Lattice gas on the honeycomb bilayer, with V₁, V₁′ and V₃

The infinite honeycomb bilayer consists of the integer points (x, y, z) with z = 0 or 1 and x − y not divisible by 3, with metric R² = x² + xy + y² + z². Each site has an occupation n = 0 or 1, and H = Σ V nᵢnⱼ, counting each pair once, with couplings labelled by symmetry class.

class | R² | example | pairs per site
1 | 1 | (1,0,0) to (0,1,0), Δz = 0 | 3/2
1′ | 1 | (1,0,0) to (1,0,1), Δz = ±1 | 1/2
3 | 3 | (2,0,0) to (0,1,0) | 3

Bound the least energy per site E₀ at each density θ from 0 to 1/2, for (V₁, V₁′, V₃) = (4, −2, 3) and (4, −1, 1).

With spatial averages θ = ⟨n⟩ and P = ⟨nᵢnⱼ⟩, the energy per site is E = (3/2)V₁P₁ + (1/2)V₁′P₁′ + 3V₃P₃. An inequality that holds in every state of a small cluster can be averaged over all the cluster's symmetry images. That makes it a linear constraint on these moments in any configuration, periodic or not. Below, a, b, c, … are the values on a cluster's sites, in order, and brackets give the classes of their pairs. Coexisting domains of two structures attain the chord between their points (θ, E). Kanamori's method proves a chord to be E₀ by writing E minus the chord as a sum of nonnegative terms.

For (4, −2, 3), E = 6P₁ − P₁′ + 9P₃. A search of periodic cells suggests these structures, with moments (θ, P₁, P₁′, P₃):
I: the empty lattice; (0, 0, 0, 0); E = 0
II: particles only at (0,1,0), (2,1,0), (0,1,1), (2,1,1), with periods (2,2,0), (−2,4,0) (16-site cell); (1/4, 0, 1/4, 0); E = −1/4
III: particles only where x + y ≡ 0 mod 3 (12-site cell); (1/3, 1/9, 1/3, 0); E = 1/3
IV: particles only where x + y ≡ 0 mod 2 (8-site cell); (1/2, 1/6, 1/2, 1/6); E = 2

On the pair a (1,0,0), b (1,0,1) [in class 1′], L₁ = ⟨b(1−a)⟩ = θ − P₁′ ≥ 0.
Chord I–II is exact, as E + θ = L₁ + 6P₁ + 9P₃ ≥ 0.
On the centred triangle a (1,−1,0), b (1,0,0), c (2,0,0), d (0,1,0) [ab, bc, bd in class 1; ac, ad, cd in 3], the integer N = a+b+c+d has ⟨N⟩ = 4θ and ⟨N²⟩ = 4θ + 6P₁ + 6P₃, so (N−1)(N−2) ≥ 0 gives L₂ = 1 − 4θ + 3P₁ + 3P₃ ≥ 0.
Chord II–III is exact, as E − (7θ − 2) = L₁ + 2L₂ + 3P₃ ≥ 0.
On (1,−1,0), (2,0,0), (0,1,0) [all pairs in class 3], (a+b+c−1)(a+b+c−2) ≥ 0 gives L₃ = 1 − 3θ + 3P₃ ≥ 0.
Chord III–IV is exact, as E − (10θ − 3) = L₁ + 2L₂ + L₃ ≥ 0.

So at chemical potential μ the ground state has θ = 1/4 for −1 < μ < 7 and θ = 1/3 for 7 < μ < 10. A linear program at fixed θ also bounds E₀, starting from the range that the one-site moment leaves each term alone (Fréchet's inequalities). The table gives its bound at the θ of II, III and IV as larger clusters are admitted, and the worst gap there, relative to the 3/2 by which IV beats a random arrangement with the same θ, which has E = 7/2.

θ | 1/4 | 1/3 | 1/2 | gap
each term alone (Fréchet) | −1/4 | −1/3 | −1/2 | 167%
plus L on ≤ 3 sites | −1/4 | −1/3 | 1 | 67%
plus L on ≤ 4 sites | −1/4 | 1/3 | 2 | 0

For (4, −1, 1), E = 6P₁ − (1/2)P₁′ + 3P₃. The candidates are:
I: θ = 0, E = 0
II: θ = 1/4, E = −1/8
V: particles only where 2x − 5y ≡ 1, 2, 5, 13, 16, 17 mod 24 (32-site cell); (3/8, 0, 3/8, 1/6); E = 5/16
VI: particles only at (0,−1,0), (−4,0,0), (2,0,0), (4,0,0), (7,0,0), (0,1,0), (5,1,0), (8,1,0), (1,2,0), (0,4,0), (1,5,0), (0,8,0), (0,−1,1), (−4,0,1), (2,0,1), (4,0,1), (7,0,1), (0,1,1), (5,1,1), (8,1,1), (1,2,1), (0,4,1), (1,5,1), (0,8,1), with periods (3,3,0), (−6,9,0) (60-site cell); (2/5, 0, 2/5, 2/9); E = 7/15
VII: particles only at (2,−2,0), (0,−1,0), (−2,0,0), (2,0,0), (4,0,0), (0,1,0), (5,1,0), (−2,2,0), (1,2,0), (3,2,0), (−1,3,0), (0,4,0), (0,5,0), (0,7,0), (2,−2,1), (0,−1,1), (−2,0,1), (2,0,1), (4,0,1), (0,1,1), (5,1,1), (−2,2,1), (1,2,1), (3,2,1), (−1,3,1), (0,4,1), (0,5,1), (0,7,1), with periods (4,4,0), (−4,8,0) (64-site cell); (7/16, 1/24, 7/16, 11/48); E = 23/32
VIII: particles only where x − y ≡ 2 mod 3 (4-site cell); (1/2, 0, 1/2, 1/2); E = 5/4

Chord I–II is exact, as E + (1/2)θ = (1/2)L₁ + 6P₁ + 3P₃ ≥ 0.
Chord II–V is exact, as E − ((7/2)θ − 1) = (1/2)L₁ + L₂ + 3P₁ ≥ 0.
On a (2,−2,0), b (3,−2,0), c (0,−1,0), d (1,−1,0), e (3,−1,0), f (−1,0,0), g (1,0,0), k (2,0,0), l (−1,1,0), m (0,1,0), o (2,1,0), p (0,2,0), r (1,2,0), add these lines, whose means follow the arrows:
  −2(b + f + r) − 3(a + c + e + l + o + p) − 4(d + g + k + m) → −40θ
  3(ad + cd + ek + ko + lm + mp) + 2(ab + be + cf + dg + fl + gk + gm + or + pr) → 36P₁
  2(ac + eo + lp) + ag + bd + bk + cg + df + eg + fm + gl + go + gp + kr + mr → 18P₃
Over 2¹³ states the least sum is −12, so L₄ = 6 − 20θ + 18P₁ + 9P₃ ≥ 0.
Chord V–VI is exact, as E − ((37/6)θ − 2) = (1/2)L₁ + (1/3)L₄ ≥ 0.
On (1,0,0), (2,0,0), (0,1,0) [ab, ac in 1; bc in 3], (a+b+c−1)(a+b+c−2) ≥ 0 gives L₅ = 1 − 3θ + 2P₁ + P₃ ≥ 0.
Chord VI–VII is not proved: E − ((121/18)θ − 47/21) = (1/2)L₁ + (16/63)L₄ + (5/7)L₅ ≥ 0 falls 1/63 short, at moments (3/7, 0, 3/7, 2/7) for which no structure was found.
Chord VII–VIII is exact, as E − ((17/2)θ − 3) = (1/2)L₁ + 3L₅ ≥ 0.
So θ = 1/4 for −1/2 < μ < 7/2 and θ = 3/8 for 7/2 < μ < 37/6. This leaves out the structures next to an unproved chord. At θ = 7/16 the linear program's bound, with Fréchet's inequalities always kept, drops from 23/32 to 67/96 without L₅. No other single L matters there.

The searches whose results were kept took 0.8 s.